19 + 4 unequal charges on the sphere S³ with the long-range repulsion −r

23 classical particles lie on the unit sphere in ℝ⁴: 19 of kind A with charge q = 1 and 4 of kind B with charge q = 4. A pair at chord distance r has the energy qq′ times −r. Enclose the lowest total energy E₀.

Bounds are rounded outwards (lower ones down, upper ones up). Unless stated otherwise, gaps come from the printed bounds.

With t = x·y = 1 − r²/2, two unit charges have f(t) = −(2 − 2t)^(1/2). The zonal polynomials of S³ are P₁ = t, P₂ = (4t² − 1)/3, P₃ = 2t³ − t, P₄ = (16t⁴ − 12t² + 1)/5, … By the addition theorem, Σ_ij z_i z_j P_k(t_ij) ≥ 0 for any weights z.

First take z = q. Then any h = Σ c_k P_k ≤ f with c₁, c₂, … ≥ 0 gives E₀ ≥ [1225c₀ − 83h(1)]/2, as Σq = 35 and Σq² = 83. That is the Delsarte–Yudin problem for M = 1225/83 ≈ 14.759 equal particles. If their low multipoles vanished, a particle's partners would have Σ t^j = M⟨t^j⟩ − 1, with the uniform average ⟨t^j⟩, that is −1, 2.6898, −1, 0.8449, −1, … The best h of degree m touches f at the nodes t of their Gauss or Radau rule, with weights w, and proves 41.5 Σ w f. The table uses the unrounded t and w.
m | t (w) | f(t) | lower bound
1 | −0.073 (13.76) | −1.465 | −836.4
2 | −1 (2.49), 0.132 (11.27) | −2.000, −1.317 | −822.76
3 | −0.597 (5.62), 0.290 (8.14) | −1.787, −1.192 | −819.47
4 | −1 (0.24), −0.557 (5.61), 0.299 (7.91) | −2.000, −1.765, −1.184 | −819.39

A single h touches f at the same t for all pairs, whatever their charges. Instead give pairs of the kinds a and b their own h_ab = c_ab + Σ G_k[a, b] P_k ≤ f. If the matrices G_k are positive semidefinite, each multipole term T_k = ½ Σ_ij q_i q_j G_k[a_i, a_j] P_k(t_ij) is nonnegative, and E is a constant plus Σ_pairs qq′(f − h_ab) + Σ T_k. A certificate of degree 4, checked in interval arithmetic, is
h_AA = −1.36258 + 0.765 P₁ + 0.1713 P₂ + 0.0647 P₃ + 0.0208 P₄
h_AB = −1.36849 + 0.7434 P₁ + 0.1403 P₂ + 0.0329 P₃ + 0.0021 P₄
h_BB = −1.37601 + 0.7225 P₁ + 0.115 P₂ + 0.0168 P₃ + 0.0003 P₄
The G_k pass an exact positivity test, with determinants 6.9×10⁻⁵, 1.5×10⁻⁵, 4.6×10⁻⁶, 1.8×10⁻⁶. The constant is qq′c_ab for each pair, less ½q² Σ_k G_k[a, a] for each particle:
E₀ ≥ 171 × (−1.36258) + 304 × (−1.36849) + 96 × (−1.37601) − 9.5 × 1.0218 − 32 × 0.8546 = −818.1734.

Semidefinite programs give the best certificates. The middle columns are the dual optimum's nearest shell with at least 0.05 partners, as t (partners), and are uncertified.
degree | A around A | A around B | B around B | lower bound | seconds
1 | 0.016 (18) | −0.084 (19) | −0.194 (3) | −835.9 | 0.08
2 | 0.269 (15.32) | 0.106 (14.47) | −0.076 (3) | −822.22 | 0.1
4 | 0.573 (8.13) | 0.218 (11.29) | −0.03 (2.8) | −818.150 | 0.2
5 | 0.609 (6.99) | 0.258 (9.29) | −0.005 (2.95) | −817.904 | 0.3
6 | 0.626 (6.61) | 0.247 (8.85) | 0.021 (3) | −817.8686 | 0.3
10 | 0.628 (6.52) | 0.247 (8.87) | 0.02 (3) | −817.8672 | 0.4
18 | 0.628 (6.52) | 0.247 (8.87) | 0.02 (3) | −817.8672 | 0.9

The best of 800 numerical descents has its nearest pairs in these ranges (up to four in a row).
pairs | t (partners) | energy of all such pairs
A around A | 0.73 to 0.45 (6.63), 0.37 (0.63), 0.25 to 0.23 (0.95), 0.15 to −0.05 (4.11) | −218.38306
A around B | 0.34 to 0.28 (6), 0.21 (1.5), 0.13 (0.75), −0.24 (0.75) | −464.47501
B around B | 0.03 to −0.01 (3) | −134.92936
So −817.8672 ≤ E₀ ≤ −817.7874. Relative to the correlation energy (the 42.30 saved over random positions), the gap is 3.8% with a single h of degree 4, and with matrices 43% at degree 1, 10% at 2, 0.86% at 4, 0.28% at 5, 0.19% at 6, 0.19% at 10 and 0.19% at 18.

From unrounded values, the last gap comes from T₆ (29%), f − h on AA pairs (24%), f − h on AB pairs (20%), T₄ (10%) and other terms, each no larger (17% in all). In the degree-18 certificate, the top eigenvectors of G₁, G₂, …, times the charges, weight a B 3.87, 3.15, 1.76, 0.07 times as much as an A, against the charge ratio 4.